Raising a lower bound with T1 and T2 operators, a few at a time: 5 electrons in 6 orbitals of the phenoxy radical with its C5–H10 bond stretched to 1.30 Å

The phenoxy radical (C₆H₅O, SMILES [O]c1ccccc1, with its heavy atoms numbered from the left), with its C5–H10 bond stretched from 1.08 to 1.30 Å. Bond lengths in Å: C4–C5, C5–C6 1.40; C6–C7 1.37; C2–C7 1.45. We keep 5 electrons in 6 delocalized ROHF/6-31G orbitals of the doublet, named by their main parts, and freeze the other 44. Filled in the mean field: 1 = σ(C4–C5), 2 = π(C5–C6–C7). Half filled: 3 = p(O). Empty: 4 = π*(C4–C5–C6) − π*(C2–C7–C6), 5 = π*(C4–C5–C6) + π*(C2–C7–C6), 6 = σ*(C4–C5).

Let a_p and b_p remove an up and a down electron from orbital p, and E_pq = a_p†a_q + b_p†b_q. Then H = Σ h_pq E_pq + ½ Σ (pq|rs) (E_pq E_rs − δ_qr E_ps) is defined by these rounded integrals, with h_pq = h_qp and (pq|rs) = (qp|rs) = (rs|pq). Any others are set to zero. That can drop small repulsion integrals, apart from their mean field, which we add to h. With that and the rounding, this H is only a model of the active space. Energies are in millihartree.
h11 = −2360, h22 = −1584, h33 = −1185, h44 = −1261, h55 = −1198, h66 = −1171, h16 = 77, h23 = −59, h24 = 99, h25 = 19, h34 = 162, h35 = 44, h45 = −170
(11|11) = 738, (11|22) = 289, (11|33) = 195, (11|44) = 357, (11|55) = 314, (11|66) = 671, (22|22) = 397, (22|33) = 206, (22|44) = 286, (22|55) = 403, (22|66) = 288, (33|33) = 473, (33|44) = 265, (33|55) = 216, (33|66) = 193, (44|44) = 339, (44|55) = 308, (44|66) = 361, (55|55) = 431, (55|66) = 316, (66|66) = 663
(12|12) = 7, (13|13) = 4, (14|14) = 12, (15|15) = 10, (16|16) = 151, (23|23) = 22, (24|24) = 45, (25|25) = 90, (26|26) = 5, (34|34) = 51, (35|35) = 21, (36|36) = 3, (45|45) = 76, (46|46) = 20, (56|56) = 11
(11|16) = −3, (11|23) = 46, (11|24) = −65, (11|25) = −33, (11|34) = −49, (11|35) = −38, (11|45) = 105, (22|16) = −39, (22|24) = 13, (22|25) = 50, (22|34) = −48, (22|35) = 18, (33|16) = −2, (33|23) = −27, (33|24) = 9, (33|25) = −19, (33|34) = 83, (33|35) = −9, (33|45) = −36, (44|16) = −5, (44|23) = 2, (44|24) = −7, (44|25) = −32, (44|34) = −13, (44|35) = −4, (44|45) = 6, (55|16) = −47, (55|23) = −2, (55|24) = 12, (55|25) = 41, (55|34) = −52, (55|35) = 19, (55|45) = −2, (66|16) = 2, (66|23) = 46, (66|24) = −67, (66|25) = −30, (66|34) = −49, (66|35) = −38, (66|45) = 108
(12|13) = 5, (12|14) = −5, (12|15) = −8, (12|26) = −5, (12|36) = −4, (12|46) = 10, (12|56) = 8, (13|14) = −3, (13|15) = −6, (13|26) = −4, (13|36) = −3, (13|46) = 8, (13|56) = 6, (14|15) = 9, (14|26) = 6, (14|36) = 5, (14|46) = −2, (14|56) = −6, (15|26) = 6, (15|36) = 5, (15|46) = −9, (15|56) = −10, (16|23) = −11, (16|24) = 23, (16|25) = 9, (16|34) = 23, (16|35) = 14, (16|45) = −22, (23|24) = −28, (23|25) = 10, (23|34) = −9, (23|35) = −16, (23|45) = 36, (24|25) = −2, (24|34) = 3, (24|35) = 28, (24|45) = −53, (25|34) = 8, (25|45) = 10, (26|36) = 3, (26|46) = −7, (26|56) = −7, (34|35) = −7, (34|45) = −17, (35|45) = −32, (36|46) = −4, (36|56) = −5, (46|56) = 14

E₀ is the lowest energy of this finite-basis H for 5 electrons with total spin 1/2. ⟨H⟩ is linear in the moments γ_pq = ⟨E_pq⟩ and Γ(pq|rs) = ⟨E_pq E_rs⟩ − δ_qr γ_ps, the spin-free one- and two-electron reduced density matrices (RDMs). As H is real, we can take the state to be real, with γ_pq = γ_qp and Γ(pq|rs) = Γ(rs|pq) = Γ(qp|sr). Minimizing ⟨H⟩ over all values of the moments that meet a chosen set of necessary conditions is a semidefinite program, and gives a lower bound (the variational 2-RDM method, or bootstrap).

Our operators are the excitations E_pq, the triplet excitations M_pq = √6 b_p†a_q, the singlet pairs S_pq = b_q a_p + b_p a_q, the triplet pairs T_pq = √6 a_q a_p, the hole pairs S† and T†, and c_p = √2 a_p and c†. The square roots only clear fractions. Averaging a state over all directions of its spin leaves γ and Γ unchanged, so we always do so, for trial states too. Then γ and Γ determine the averages of our operators' products, through ⟨a_p†a_q⟩ = γ_pq/2, ⟨a_p†b_r†b_s a_q⟩ = [2Γ(pq|rs) + Γ(ps|rq)]/6 and ⟨a_p†a_r†a_s a_q⟩ = [Γ(pq|rs) − Γ(ps|rq)]/6, and the same with a and b exchanged.

The N-representability conditions that we impose are:
- Sum rules, two for the number of electrons and one for the total spin: Σ γ_pp = 5, Σ_r Γ(pq|rr) = 4γ_pq and Σ Γ(pq|qp) = −4.
- The square O†O has ⟨O†O⟩ ≥ 0 for every real combination O of the operators in a chosen basis, so that their moment matrix ⟨A†B⟩ is positive semidefinite. It has a block for each type of operator, and the constant 1 counts as type E. Complete blocks give the P (S, T), Q (S†, T†) and G (E, M) conditions.

For a cubic operator O, the three-body terms cancel in the anticommutator {O†, O} = O†O + OO†, which we take as its square. So ⟨{O†, O}⟩ ≥ 0 is one more condition on the same moments (Erdahl). Cubic operators in the basis get blocks of their own, with entries ⟨{A†, B}⟩. The blocks Ec and Ma hold the products E_pq c_r (spin 1/2) and M_pq a_r (spin 3/2), and if complete they give the T2 condition. Sc and Ta hold S_pq c_r (spin 1/2) and T_pq a_r (spin 3/2), and give T1. Not all are independent, as S_pq c_r + S_qr c_p + S_rp c_q = 0.

This H is small enough to diagonalize, so we do that first. To make a trial state, we take the main kets of the exact lowest state, and optimize and round their amplitudes. This trial state, which we don't normalize, gives an upper bound. In its kets, pq creates the singlet pair a_p†b_q† + a_q†b_p†, pp creates a_p†b_p†, and a lone p creates a_p†.
ψ = 1000|11 22 3⟩ − 95|11 55 3⟩ − 65|22 66 3⟩ − 46|11 44 3⟩ + 38|11 23 5⟩ − 37|11 33 4⟩ − 33|11 24 5⟩ − 25|11 34 2⟩ + 19|11 33 2⟩ + 14|11 33 5⟩ − 12|11 25 4⟩ − 11|11 24 3⟩ − 10|11 22 5⟩ + 10|11 25 3⟩ − 10|16 22 4⟩ − 8|11 22 4⟩ − 8|16 24 3⟩ − 7|22 44 3⟩ + 6|55 66 3⟩ + 5|11 55 4⟩ + 5|12 46 3⟩ + 5|12 56 3⟩ − 5|22 45 3⟩ + 4|12 33 6⟩ + 4|13 22 6⟩ + 4|22 46 1⟩ − 4|22 55 3⟩ + 4|22 56 1⟩ + 3|11 45 3⟩ − 3|16 22 5⟩ − 3|16 33 2⟩ − 3|22 33 5⟩ + 3|33 66 4⟩ + 3|44 66 3⟩ + 2|16 22 3⟩ − 2|16 45 3⟩ − 2|22 33 4⟩ − 2|23 66 5⟩ + 2|24 66 5⟩ + |16 23 5⟩ + |16 55 4⟩ − |23 66 4⟩
Its energy is U ≈ −6046.395, and its correlation energy, counted from its first ket, is 26. The orbitals hold 1.99, 1.97, 1.00, 0.01, 0.02 and 0.01 electrons. By the gap we mean U minus the lower bound, and by a gain or loss a rise or fall of the lower bound. We also use E₀ to judge our progress and decide when to stop.

We start with every linear and quadratic operator in the basis. The bound is then −6050.02.

At each step we look for single operators or small groups that would rule out the current minimizer, and shortlist them, mainly by cheap estimates that use ψ. We try each candidate by solving again, and keep the one that raises the bound most per operator. Those that we show or work through are picked afterwards: the winner, and a sample that favours large gains and violations. Choices are made before rounding, and ties or very near ties are broken arbitrarily. Gains, losses and computed bounds follow from the rounded gaps, so a very small gain or loss shows as zero. Moments, matrix entries, weights and other diagnostics are each rounded from unrounded values, so they can disagree in the last digits, or show as zero when small. Numbers are computed in floating point unless they are called proved. Proved bounds are rounded outwards, and the windows between them come from the printed numbers, as do percentages. By the minimizer we mean the optimal moments, taken near their analytic centre if they aren't unique.

In tables, O combines the new operators, and perhaps some already in the basis, so that its square has a negative average at the minimizer.

Steps 1 to 8, showing only what we keep:
step | gap | add | O | ⟨{O†, O}⟩ | in ψ | gain
1 | 3.62 | T14a6, T15a6 | T14a6 + T15a6 | −0.015 | 0.0003 | 0.20
2 | 3.42 | S23c5, S33c4, S33c5 | S33c5 − 0.9 S33c4 − 0.6 S23c5 | −0.033 | 0.018 | 0.22
3 | 3.20 | S14c6 | S14c6 | −0.0051 | 0.00061 | 0.09
4 | 3.11 | S22c3, S23c4 | S33c4 − S33c5 − 0.6 S23c4 + 0.1 S22c3 | −0.024 | 0.022 | 0.17
5 | 2.936 | S15c6 | S15c6 | −0.0036 | 0.0013 | 0.075
6 | 2.861 | S24c5 | S33c4 − 0.8 S33c5 + 0.7 S24c5 − 0.6 S23c4 + 0.1 S22c3 | −0.0075 | 0.018 | 0.074
7 | 2.787 | S13c6 | S13c6 | −0.0041 | 0.0013 | 0.058
8 | 2.729 | S35c4 | S33c5 − 0.9 S23c5 + 0.7 S23c4 − 0.07 S35c4 | −0.0025 | 0.012 | 0.050

The dual solution is a certificate: it writes ⟨H⟩ as the bound plus nonnegative terms, such as weighted squares. A term's slack is its value in ψ, so the slacks add up to the gap and show where the bound, or ψ, falls short. In a tight certificate, an operator's square can therefore have a large weight only if the operator nearly annihilates ψ. A certificate's split into squares isn't unique, so squares that we quote in different places can come from different splits.

Step 9. The gap is 2.679. We try 48 candidates, and show 7.
Terms with most slack, taking at most one from each block: the square of E24 − 0.94 E66 − 0.93 E11 + 1.67 + … with weight 90 has 0.41; the square of S33c5 + 0.94 S15c6 − 0.94 S33c4 + 0.84 S23c4 + … with weight 12 has 0.24; the square of M16 + 0.92 M25 − 0.34 M11 − 0.23 M22 + … with weight 42 has 0.19.
The off-diagonal moments that lower the minimizer's energy most, relative to ψ, are Γ(11|23) = −0.065 (−0.040 in ψ; coefficient 92 in ⟨H⟩, counting every term with this moment), γ34 = −0.019 (−0.013 in ψ; coefficient 324 in ⟨H⟩) and Γ(24|35) = −0.078 (−0.053 in ψ; coefficient 56 in ⟨H⟩).
Gains from some candidates: E36c1 → 0.032; M11a6 → 0.003; S16c3 → 0.034; S16c5 → 0.007; S22c5 → 0.006; S36c1 → 0.034; S66c1 → 0.015.
A larger group can help where its members can't. So when progress is slow, we may also add many of a block's operators at once, and repeatedly drop those that the certificate needs least. Of the groups along the way that are small enough for one step (never over 14) and keep over 15% of the gain that the pruning starts with, we take the one that gains most per operator. Blocks that are hardly violated or lack fewer than four operators are left out. A dash means that the operators added gain too little to be worth pruning, or that pruning left no such group. In blocks Ec, Ma and Sc the pruning starts from only 64 of the missing operators.
block | lowest eigenvalue if complete | missing operators | gain from all | group left by pruning | its gain | per operator
Ec | −0.018 | 216 | 2.348 | E11c3, E15c1, E22c4, E23c2, E23c3, E26c1, E31c6, E32c5, E33c4, E33c5, E35c5, E36c1, E53c4, E55c4 | 0.077 | 0.0055
Ma | −0.016 | 90 | 1.283 | M22a3, M23a5, M24a5, M33a5, M42a5, M43a4 | 0.202 | 0.034
Sc | −0.021 | 80 | 1.653 | S11c4, S11c5, S12c6, S22c4, S22c5, S26c1, S33c2, S36c1, S44c3, S44c5, S55c4 | 0.550 | 0.050
Ta | −0.0026 | 18 | 0.060 | – | – | –
We keep S11c4, S11c5, S12c6, S22c4, S22c5, S26c1, S33c2, S36c1, S44c3, S44c5 and S55c4.

Step 10. The gap is 2.129. We try 31 candidates, and show 12.
(a) The minimizer has Γ(22|66) = 0.013 (0.018 in ψ) and Γ(12|46) = −0.0061 (−0.0047 in ψ; coefficient 20 in ⟨H⟩). For A = S12c6, B = S11c4, C = S11c5 and D = S66c4,
⟨{A†, A}⟩ = 4 − 2γ11 − 2γ22 − 2γ66 + 2Γ(11|22) + Γ(11|66) + 2Γ(12|21) + Γ(22|66) = 0.00424
⟨{A†, B}⟩ = 2Γ(12|46) = −0.01227, ⟨{B†, B}⟩ = 8 − 8γ11 − 4γ44 + 4Γ(11|11) + 4Γ(11|44) = 0.0592
⟨{A†, C}⟩ = 2Γ(12|56) = −0.0096, ⟨{B†, C}⟩ = −4γ45 + 4Γ(11|45) = −0.0141, ⟨{C†, C}⟩ = 8 − 8γ11 − 4γ55 + 4Γ(11|11) + 4Γ(11|55) = 0.113
⟨{A†, D}⟩ = −2Γ(14|26) − 2Γ(16|24) = 0.0767, ⟨{B†, D}⟩ = 4Γ(16|16) = −0.526, ⟨{C†, D}⟩ = 0, ⟨{D†, D}⟩ = 8 − 4γ44 − 8γ66 + 4Γ(44|66) + 4Γ(66|66) = 7.93
So O = A + 0.4B + 0.13C + 0.015D has ⟨{O†, O}⟩ = −0.00038, against 0.0034 in ψ.
Adding S66c4 gains 0.098.
(b) The minimizer has Γ(56|65) = −0.004 (0.000 in ψ; coefficient 11 in ⟨H⟩) and γ55 = 0.0245 (0.0223 in ψ). For A = S56c1 and B = S15c6,
⟨{A†, A}⟩ = 4 − 2γ11 − 2γ55 − 2γ66 + Γ(11|55) + Γ(11|66) + 2Γ(55|66) + 2Γ(56|65) = −0.0010
⟨{A†, B}⟩ = −2 + γ11 + γ55 + γ66 − Γ(11|55) − Γ(15|51) + Γ(16|61) − Γ(55|66) − Γ(56|65) = 0.0012, ⟨{B†, B}⟩ = 4 − 2γ11 − 2γ55 − 2γ66 + 2Γ(11|55) + Γ(11|66) + 2Γ(15|51) + Γ(55|66) = 0.003
So O = A − 0.3B has ⟨{O†, O}⟩ = −0.0015, against 0.0019 in ψ.
Adding S56c1 gains 0.043.
Gains from other candidates: E56c1 → 0.012; S11c2 → 0.010; S24c3 → 0.069; S25c4 → 0.025; S34c2, S44c2 and S55c2 → 0.175; S34c5 → 0.087; S44c2 and S55c2 → 0.095; S45c3 → 0.087; S66c2 → 0.018; T13a6 → 0.021.
We keep S66c4. To see why S11c4 and S66c4 go together, note that (S11c4)†|22 66 3⟩ = (S66c4)†|11 22 3⟩. These kets have amplitudes −65 and 1000 in ψ, so they cancel in the adjoint of S11c4 + 0.065 S66c4. Its square averages to 0.033 in ψ, against 0.066 for S11c4 alone.

Step 11. The gap is 2.031. We try 31 candidates, and show 5.
Gains from some candidates: M11a6 and M21a4 → 0.003; S34c2 and S55c2 → 0.117; S34c5 → 0.080; S45c3 → 0.080; S66c1 → 0.003.
We again add many operators at once and prune them. In blocks Ec, Ma and Sc the pruning starts from only 64 of the missing operators.
block | lowest eigenvalue if complete | missing operators | gain from all | group left by pruning | its gain | per operator
Ec | −0.017 | 216 | 1.703 | – | – | –
Ma | −0.0095 | 90 | 0.892 | M11a2, M22a3, M23a5, M24a5, M33a4, M33a5, M34a5, M41a6, M42a5, M43a4, M51a6, M52a4, M52a5, M62a6 | 0.240 | 0.017
Sc | −0.015 | 68 | 1.005 | S35c2, S44c2, S55c2, S55c3, S56c1 | 0.272 | 0.054
Ta | −0.0021 | 18 | 0.052 | – | – | –
We keep S34c5.

Step 12. The gap is 1.951. We try 31 candidates, and show 8.
The minimizer has Γ(56|65) = −0.005 (0.000 in ψ; coefficient 11 in ⟨H⟩). For A = E56c1,
⟨{A†, A}⟩ = 2γ55 − Γ(11|55) + Γ(11|66) + 2Γ(56|65) = −0.0024
So O = A has ⟨{O†, O}⟩ = −0.0024, against 0.0018 in ψ.
Adding E56c1 gains 0.015.
Other candidates:
add | O | ⟨{O†, O}⟩ | in ψ | gain
M11a6, M21a4 | M11a6 − 0.2 M21a4 | −0.00061 | 0.0011 | 0.004
S24c3 | S33c2 − 0.7 S33c5 + 0.6 S24c3 + 0.5 S22c5 + 0.1 S35c4 + 0.03 S44c5 | −0.0060 | 0.0069 | 0.092
S34c2 | S33c2 + 0.9 S33c4 − 0.8 S34c2 − 0.7 S33c5 + 0.04 S44c3 | −0.0050 | 0.023 | 0.092
S34c2, S35c2, S55c3 | S35c2 + 0.9 S33c2 − 0.4 S34c2 + 0.1 S35c4 + 0.05 S34c5 − 0.03 S55c3 | −0.0067 | 0.012 | 0.297
S46c1 | S14c6 − 0.7 S46c1 + 0.6 S15c6 | −0.00092 | 0.0011 | 0.009
S55c3 | S23c5 − 0.06 S34c5 − 0.04 S22c3 + 0.04 S55c3 − 0.01 S55c4 | −0.0022 | 0.0073 | 0.086
S66c3 | S12c6 + 0.27 S11c4 + 0.1 S11c5 + 0.01 S66c3 + 0.006 S66c4 | −0.00043 | 0.0014 | 0.033
We keep S34c2, S35c2 and S55c3.

Step 13. The gap is 1.654. We try 26 candidates, and show 10.
(a) The minimizer has γ34 = −0.017 (−0.013 in ψ; coefficient 324 in ⟨H⟩) and γ35 = −0.0126 (−0.0099 in ψ; coefficient 88 in ⟨H⟩). For A = T14a6, B = T15a6 and C = T13a6,
⟨{A†, A}⟩ = 6 − 3γ11 − 3γ44 − 3γ66 + Γ(11|44) + Γ(11|66) − Γ(14|41) − Γ(16|61) + Γ(44|66) − Γ(46|64) = 0.0027
⟨{A†, B}⟩ = −3γ45 + Γ(11|45) − Γ(14|51) + Γ(45|66) − Γ(46|65) = −0.0026, ⟨{B†, B}⟩ = 6 − 3γ11 − 3γ55 − 3γ66 + Γ(11|55) + Γ(11|66) − Γ(15|51) − Γ(16|61) + Γ(55|66) − Γ(56|65) = 0.0026
⟨{A†, C}⟩ = −3γ34 + Γ(11|34) − Γ(13|41) + Γ(34|66) − Γ(36|64) = 0.0011, ⟨{B†, C}⟩ = −3γ35 + Γ(11|35) − Γ(13|51) + Γ(35|66) − Γ(36|65) = 0.0013, ⟨{C†, C}⟩ = 6 − 3γ11 − 3γ33 − 3γ66 + Γ(11|33) + Γ(11|66) − Γ(13|31) − Γ(16|61) + Γ(33|66) − Γ(36|63) = 0.0019
So O = A + B − 0.8C has ⟨{O†, O}⟩ = −0.0025, against 0.00021 in ψ.
Adding T13a6 gains 0.015.
(b) The minimizer has Γ(56|65) = −0.006 (0.000 in ψ; coefficient 11 in ⟨H⟩) and Γ(11|55) = 0.039 (0.044 in ψ). For A = S15c6 and B = S16c5,
⟨{A†, A}⟩ = 4 − 2γ11 − 2γ55 − 2γ66 + 2Γ(11|55) + Γ(11|66) + 2Γ(15|51) + Γ(55|66) = 0.0023
⟨{A†, B}⟩ = −2 + γ11 + γ55 + γ66 − Γ(11|55) − Γ(11|66) − Γ(15|51) − Γ(16|61) + Γ(56|65) = −0.0044, ⟨{B†, B}⟩ = 4 − 2γ11 − 2γ55 − 2γ66 + Γ(11|55) + 2Γ(11|66) + 2Γ(16|61) + Γ(55|66) = 0.0037
So O = A + 0.9B has ⟨{O†, O}⟩ = −0.0026, against 0.0015 in ψ.
Adding S16c5 gains 0.071.
(c) The minimizer has γ34 = −0.017 (−0.013 in ψ; coefficient 324 in ⟨H⟩) and γ55 = 0.0234 (0.0223 in ψ). For A = S55c2, B = S34c2 and C = S44c2,
⟨{A†, A}⟩ = 8 − 4γ22 − 8γ55 + 4Γ(22|55) + 4Γ(55|55) = 0.0306
⟨{A†, B}⟩ = 4Γ(35|45) = −0.0130, ⟨{B†, B}⟩ = 4 − 2γ22 − 2γ33 − 2γ44 + Γ(22|33) + Γ(22|44) + 2Γ(33|44) + 2Γ(34|43) = 0.026
⟨{A†, C}⟩ = 4Γ(45|45) = 0.0389, ⟨{B†, C}⟩ = −4γ34 + 2Γ(22|34) + 4Γ(34|44) = 0.0113, ⟨{C†, C}⟩ = 8 − 4γ22 − 8γ44 + 4Γ(22|44) + 4Γ(44|44) = 0.075
So O = A + 0.7B − 0.6C has ⟨{O†, O}⟩ = −0.0040, against 0.012 in ψ.
Adding S44c2 and S55c2 gains 0.109, and separately they gain 0.007 and 0.016.
Gains from other candidates: E56c1 → 0.020; M22a3 and M22a4 → 0.003; S16c4 → 0.028; S25c4 → 0.062; S44c2 → 0.007; S45c2 → 0.062; S56c1 → 0.071.
We keep S16c5. Since S16c5 takes an electron from the nearly empty σ*(C4–C5), and its adjoint puts an electron into the nearly full σ(C4–C5), both nearly annihilate ψ, and its square averages to only 0.0038 there. The new certificate has S16c5 in the square of S15c6 − 0.72 S12c6 + 0.55 S16c5 + 0.52 S22c5 + …, with weight 35.

Step 14. The gap is 1.583. We try 22 candidates, and show 9.
Slack in each block or other part of the certificate, leaving out any that rounds to zero: E 0.42, M 0.29, S 0.17, S† 0.05, T 0.10, Sc 0.55.
Terms with most slack: the square of S15c6 + 0.94 S22c4 − 0.94 S12c6 + 0.93 S22c5 + … with weight 14 has 0.26; the square of E66 + 0.99 E11 − 0.96 E24 − 1.97 + … with weight 81 has 0.20; the square of M25 − 0.84 M11 + 0.68 M16 − 0.58 M22 + … with weight 20 has 0.14.
The minimizer has γ34 = −0.0160 (−0.0128 in ψ; coefficient 324 in ⟨H⟩) and γ55 = 0.0233 (0.0223 in ψ). For A = S55c2, B = S34c2, C = S44c2 and D = S55c3,
⟨{A†, A}⟩ = 8 − 4γ22 − 8γ55 + 4Γ(22|55) + 4Γ(55|55) = 0.0294
⟨{A†, B}⟩ = 4Γ(35|45) = −0.0128, ⟨{B†, B}⟩ = 4 − 2γ22 − 2γ33 − 2γ44 + Γ(22|33) + Γ(22|44) + 2Γ(33|44) + 2Γ(34|43) = 0.026
⟨{A†, C}⟩ = 4Γ(45|45) = 0.0381, ⟨{B†, C}⟩ = −4γ34 + 2Γ(22|34) + 4Γ(34|44) = 0.0110, ⟨{C†, C}⟩ = 8 − 4γ22 − 8γ44 + 4Γ(22|44) + 4Γ(44|44) = 0.074
⟨{A†, D}⟩ = −4γ23 + 4Γ(23|55) = 0.120, ⟨{B†, D}⟩ = −2Γ(25|45) = 0.00, ⟨{C†, D}⟩ = 0, ⟨{D†, D}⟩ = 8 − 4γ33 − 8γ55 + 4Γ(33|55) + 4Γ(55|55) = 3.97
So O = A + 0.6B − 0.6C − 0.03D has ⟨{O†, O}⟩ = −0.0072, against 0.011 in ψ.
Adding S44c2 and S55c2 gains 0.121, and separately they gain 0.008 and 0.021.
Other candidates:
add | O | ⟨{O†, O}⟩ | in ψ | gain
E46c1 | E46c1 | −0.00028 | 0.0025 | 0.001
M22a3, M22a4 | M22a3 − 0.7 M22a4 | −0.0025 | 0.010 | 0.005
S11c2 | S15c6 + 0.7 S16c5 − 0.5 S26c1 + 0.5 S36c1 − 0.3 S13c6 + 0.01 S11c2 | −0.00047 | 0.0015 | 0.024
S11c3 | S15c6 + 0.7 S16c5 + 0.01 S11c3 | −0.00032 | 0.0010 | 0.015
S16c4 | S14c6 + 0.5 S16c4 | −0.00069 | 0.00059 | 0.020
S46c1 | S46c1 − 0.9 S14c6 | −0.0025 | 0.0023 | 0.020
S66c2 | S15c6 + 0.7 S16c5 + 0.5 S36c1 − 0.1 S66c2 | −0.00079 | 0.0014 | 0.041
T13a6 | T15a6 − 0.8 T13a6 + 0.8 T14a6 | −0.0027 | 0.00027 | 0.026
We keep S44c2 and S55c2. Since S44c2 takes an electron from the nearly empty orbital 4, and its adjoint puts an electron into the nearly full π(C5–C6–C7), both nearly annihilate ψ, and its square averages to only 0.084 there. The new certificate has S44c2 in the square of S23c5 − 0.93 S15c6 + 0.88 S55c2 − 0.51 S44c2 + …, with weight 11.

Step 15. The gap is 1.462. We try 21 candidates, and show 7.
Off the diagonal, the energy is lowered most by Γ(11|23) = −0.055 (−0.040 in ψ; coefficient 92 in ⟨H⟩), γ34 = −0.0154 (−0.0128 in ψ; coefficient 324 in ⟨H⟩), Γ(24|35) = −0.067 (−0.053 in ψ; coefficient 56 in ⟨H⟩) and Γ(11|24) = 0.0085 (0.0052 in ψ; coefficient −130 in ⟨H⟩).
Gains from some candidates: E41c6, E46c1 and E56c1 → 0.052; E46c1 and E56c1 → 0.022; S11c2 → 0.023; S11c3, S46c1 and S66c2 → 0.138; S25c4 → 0.035; S66c2 → 0.045; T12a6 → 0.020.
We again add many operators at once and prune them. In blocks Ec and Ma the pruning starts from only 64 of the missing operators.
block | lowest eigenvalue if complete | missing operators | gain from all | group left by pruning | its gain | per operator
Ec | −0.0080 | 216 | 1.166 | E41c6, E46c1, E51c6, E56c1 | 0.069 | 0.017
Ma | −0.0081 | 90 | 0.538 | M11a2, M22a3, M23a4, M24a5, M33a4, M33a5, M34a5, M41a6, M43a5, M51a6, M52a4, M52a5, M62a6 | 0.150 | 0.012
Sc | −0.0068 | 61 | 0.436 | S11c3, S46c1, S66c2 | 0.138 | 0.046
Ta | −0.0016 | 18 | 0.072 | – | – | –
We keep S11c3, S46c1 and S66c2.

Step 16. The gap is 1.324. We try 14 candidates, and show 10.
(a) The minimizer has γ34 = −0.0155 (−0.0128 in ψ; coefficient 324 in ⟨H⟩) and γ35 = −0.0118 (−0.0099 in ψ; coefficient 88 in ⟨H⟩). For A = T15a6, B = T13a6 and C = T14a6,
⟨{A†, A}⟩ = 6 − 3γ11 − 3γ55 − 3γ66 + Γ(11|55) + Γ(11|66) − Γ(15|51) − Γ(16|61) + Γ(55|66) − Γ(56|65) = 0.0027
⟨{A†, B}⟩ = −3γ35 + Γ(11|35) − Γ(13|51) + Γ(35|66) − Γ(36|65) = 0.0020, ⟨{B†, B}⟩ = 6 − 3γ11 − 3γ33 − 3γ66 + Γ(11|33) + Γ(11|66) − Γ(13|31) − Γ(16|61) + Γ(33|66) − Γ(36|63) = 0.0015
⟨{A†, C}⟩ = −3γ45 + Γ(11|45) − Γ(14|51) + Γ(45|66) − Γ(46|65) = −0.0030, ⟨{B†, C}⟩ = −3γ34 + Γ(11|34) − Γ(13|41) + Γ(34|66) − Γ(36|64) = 0.0010, ⟨{C†, C}⟩ = 6 − 3γ11 − 3γ44 − 3γ66 + Γ(11|44) + Γ(11|66) − Γ(14|41) − Γ(16|61) + Γ(44|66) − Γ(46|64) = 0.0033
So O = A − 0.9B + 0.8C has ⟨{O†, O}⟩ = −0.0038, against 0.00034 in ψ.
Adding T13a6 gains 0.035.
(b) The minimizer has Γ(12|46) = −0.0070 (−0.0047 in ψ; coefficient 20 in ⟨H⟩) and Γ(22|66) = 0.0164 (0.0180 in ψ). For A = S12c6, B = S11c4, C = S11c5 and D = S66c3,
⟨{A†, A}⟩ = 4 − 2γ11 − 2γ22 − 2γ66 + 2Γ(11|22) + Γ(11|66) + 2Γ(12|21) + Γ(22|66) = 0.00424
⟨{A†, B}⟩ = 2Γ(12|46) = −0.01397, ⟨{B†, B}⟩ = 8 − 8γ11 − 4γ44 + 4Γ(11|11) + 4Γ(11|44) = 0.0654
⟨{A†, C}⟩ = 2Γ(12|56) = −0.0087, ⟨{B†, C}⟩ = −4γ45 + 4Γ(11|45) = −0.0034, ⟨{C†, C}⟩ = 8 − 8γ11 − 4γ55 + 4Γ(11|11) + 4Γ(11|55) = 0.116
⟨{A†, D}⟩ = −2Γ(13|26) − 2Γ(16|23) = −0.0615, ⟨{B†, D}⟩ = 0, ⟨{C†, D}⟩ = 0, ⟨{D†, D}⟩ = 8 − 4γ33 − 8γ66 + 4Γ(33|66) + 4Γ(66|66) = 3.99
So O = A + 0.22B + 0.08C + 0.02D has ⟨{O†, O}⟩ = −0.00037, against 0.0019 in ψ.
Adding S66c3 gains 0.043.
(c) The minimizer has Γ(22|66) = 0.0164 (0.0180 in ψ). For A = T12a6,
⟨{A†, A}⟩ = 6 − 3γ11 − 3γ22 − 3γ66 + Γ(11|22) + Γ(11|66) − Γ(12|21) − Γ(16|61) + Γ(22|66) − Γ(26|62) = −0.0019
So O = A has ⟨{O†, O}⟩ = −0.0019, against 0.00014 in ψ.
Adding T12a6 gains 0.029.
Gains from other candidates: E41c6 → 0.006; E41c6, E46c1 and E56c1 → 0.062; E41c6 and E56c1 → 0.038; S11c2 → 0.033; S25c4 → 0.023; S45c2 → 0.023; S66c5 → 0.002.
We keep S66c3, which takes three electrons from p(O) and σ*(C4–C5).

Step 17. The gap is 1.281. We try 23 candidates, and show 4.
Gains from some candidates: E41c6 → 0.008; M22a3, M22a4 and M32a3 → 0.004; T12a6 → 0.031; T13a6 → 0.033.
We again add many operators at once and prune them. In blocks Ec and Ma the pruning starts from only 64 of the missing operators.
block | lowest eigenvalue if complete | missing operators | gain from all | group left by pruning | its gain | per operator
Ec | −0.0071 | 216 | 0.986 | E41c6, E46c1, E56c1 | 0.058 | 0.019
Ma | −0.0067 | 90 | 0.425 | M11a2, M15a6, M22a3, M23a4, M24a5, M33a4, M33a5, M34a5, M43a5, M51a6, M52a4, M52a5, M62a6 | 0.122 | 0.0094
Sc | −0.0042 | 57 | 0.255 | S11c2, S11c6, S44c6, S46c5, S55c6, S56c4 | 0.131 | 0.022
Ta | −0.0021 | 18 | 0.103 | T12a6, T13a6 | 0.095 | 0.048
We keep T12a6 and T13a6.

Step 18. The gap is 1.186. We try 13 candidates, and show 5.
Slack by part: E 0.24, M 0.10, S 0.15, S† 0.04, T 0.09, Sc 0.56, Ta 0.01.
Terms with most slack: the square of S15c6 − 0.9 S12c6 + 0.88 S22c5 + 0.83 S26c1 + … with weight 19 has 0.22; the square of E16 + 0.34 E24 − 0.11 E66 + 0.31 + … with weight 364 has 0.13; the square of M25 + 0.6 M16 + 0.47 M24 − 0.14 M66 + … with weight 49 has 0.07.
Gains from some candidates: M22a3, M22a4 and M32a3 → 0.025; S11c2 → 0.022; S25c4 → 0.046; S45c2 → 0.046; T23a5 and T24a5 → 0.007.
We again add many operators at once and prune them. In blocks Ec and Ma the pruning starts from only 64 of the missing operators.
block | lowest eigenvalue if complete | missing operators | gain from all | group left by pruning | its gain | per operator
Ec | −0.0075 | 216 | 0.892 | E41c6, E46c1, E56c1 | 0.056 | 0.019
Ma | −0.010 | 90 | 0.342 | M14a6, M22a3, M24a5, M33a4, M33a5, M34a5, M41a6, M42a4, M42a5, M43a5, M52a4, M52a5 | 0.109 | 0.0091
Sc | −0.0042 | 57 | 0.252 | S11c2, S11c6, S25c4, S44c6 | 0.113 | 0.028
Ta | −0.0014 | 16 | 0.008 | – | – | –
We keep S25c4.

Step 19. The gap is 1.140. We try 13 candidates, and show 5.
add | O | ⟨{O†, O}⟩ | in ψ | gain
E41c6 | E41c6 | −0.00073 | 0.00070 | 0.006
S11c2 | (no short one found with round coefficients and a sizeable violation) | – | – | 0.035
S11c6 | S11c6 | −0.00021 | 0.0010 | 0.001
S11c6, S22c6 | S11c6 − 0.06 S22c6 | −0.00061 | 0.00082 | 0.006
S11c6, S22c6, S23c6 | S11c6 − 0.06 S22c6 − 0.04 S23c6 | −0.00068 | 0.00074 | 0.007
We keep S11c2, which takes three electrons from σ(C4–C5) and π(C5–C6–C7).

Step 20. The gap is 1.105. We try 12 candidates, and show 5.
Gains from some candidates: E41c6 → 0.008; S11c6 → 0.001; S11c6 and S22c6 → 0.009; T23a5 and T24a5 → 0.000; T23a5, T24a5 and T34a5 → 0.000.
We again add many operators at once and prune them. In blocks Ec and Ma the pruning starts from only 64 of the missing operators.
block | lowest eigenvalue if complete | missing operators | gain from all | group left by pruning | its gain | per operator
Ec | −0.0055 | 216 | 0.824 | E41c6, E56c1 | 0.028 | 0.014
Ma | −0.0052 | 90 | 0.295 | – | – | –
Sc | −0.0035 | 55 | 0.171 | S11c6, S44c6, S46c5, S55c6, S56c4 | 0.101 | 0.020
Ta | −0.000041 | 16 | 0.001 | – | – | –
We keep S11c6, S44c6, S46c5, S55c6 and S56c4.

At step 1 we also tried adding many operators at once and pruning them, but got no better small group. With 44 operators added, the bound is −6047.399 and the gap is 1.004. We stop here to keep the program small.

Gains from completing one block: Ec → 0.723; Ma → 0.278; Sc → 0.070; Ta → 0.002.
Completing every cubic block would leave a gap of 0.272.

A cheaper search takes the candidate with the highest score per operator at each step, without trying the others. Let −v be the lowest eigenvalue that the candidate's block would have at the minimizer, and s the average in ψ of that eigenvector's square. To offset the factors √6, we divide the violations in blocks Ma and Ta by 1.5 before comparing them. From the same start, each score picks up to 23 operators, and stops sooner if it finds no candidate that fits. These are its picks, and the gap after each:
By the violation v: E26c1 → 3.60; E31c6 → 3.56; E36c1 → 3.55; S23c5, S33c4 and S33c5 → 3.31; S22c3 → 3.27; S34c5 → 3.18; S23c4 → 3.08; S33c2 → 3.06; S35c4 → 2.994; S25c3 → 2.930; S24c3 → 2.849; S55c3 → 2.784; S16c5 → 2.749; S14c6 → 2.686; S44c2 and S55c2 → 2.616; S22c5 and S44c5 → 2.258; S15c6 → 2.209; S13c6 → 2.151; S26c1 → 2.101.
By the relative violation v/(v + s): E26c1 → 3.60; E31c6 → 3.56; E36c1 → 3.55; M21a6 → 3.54; M31a6 → 3.52; M51a6 → 3.50; M41a6 → 3.43; M11a3 → 3.41; E51c6 → 3.39; S14c6 → 3.39; S15c6 → 3.31; S13c6 → 3.28; E21c6 → 3.27; E41c6 → 3.26; E56c1 → 3.24; E46c1 → 3.23; M64a6 → 3.22; M65a6 → 3.21; E56c6 → 3.19; E46c6 → 3.14; M11a2 → 3.12; M62a6 → 3.11; S12c6 → 3.10.
By their product v²/(v + s): E26c1 → 3.60; E31c6 → 3.56; E36c1 → 3.55; S23c5, S24c3, S33c4 and S33c5 → 3.28; S22c3 → 3.20; M21a6 → 3.09; S34c5 → 3.01; S33c2, S34c2, S44c2 and S55c2 → 2.840; E21c6 → 2.816; S55c3 → 2.761; S35c2 and S45c2 → 2.687; S14c6 and S15c6 → 2.569; S22c5 and S44c5 → 2.265; S13c6 → 2.197.
The search above, which also added many operators at once and pruned them, left 2.129 after 23 operators.

The sum-of-squares certificate for the conditions that we chose, rounded to rational numbers and verified in exact arithmetic, proves E₀ ≥ −6047.399. These are some of its main squares:
weight | operator | slack
95 | S15c6 + 0.49 S16c5 − 0.22 S46c1 + 0.19 S22c5 + … | 0.11
30 | S23c5 + 0.63 S33c4 + 0.42 S25c4 + 0.41 S26c1 + … | 0.06
25 | S12c6 − 0.85 S26c1 − 0.61 S35c2 − 0.6 S33c2 + … | 0.08
22 | S25c4 − 0.91 S14c6 + 0.76 S46c1 + 0.65 S35c2 + … | 0.08
17 | S22c5 − 0.73 S33c5 + 0.69 S33c2 − 0.61 S23c4 + … | 0.08
16 | S36c1 − 0.94 S13c6 + 0.81 S22c4 + 0.51 S35c2 + … | 0.07

With the trial state, we have proved −6047.399 ≤ E₀ ≤ −6046.394, a window of 1.005, or 3.9% of ψ's correlation energy. Our earlier diagonalization gave E₀ ≈ −6046.465, so the lower bound is off by 0.934 and the upper by 0.071.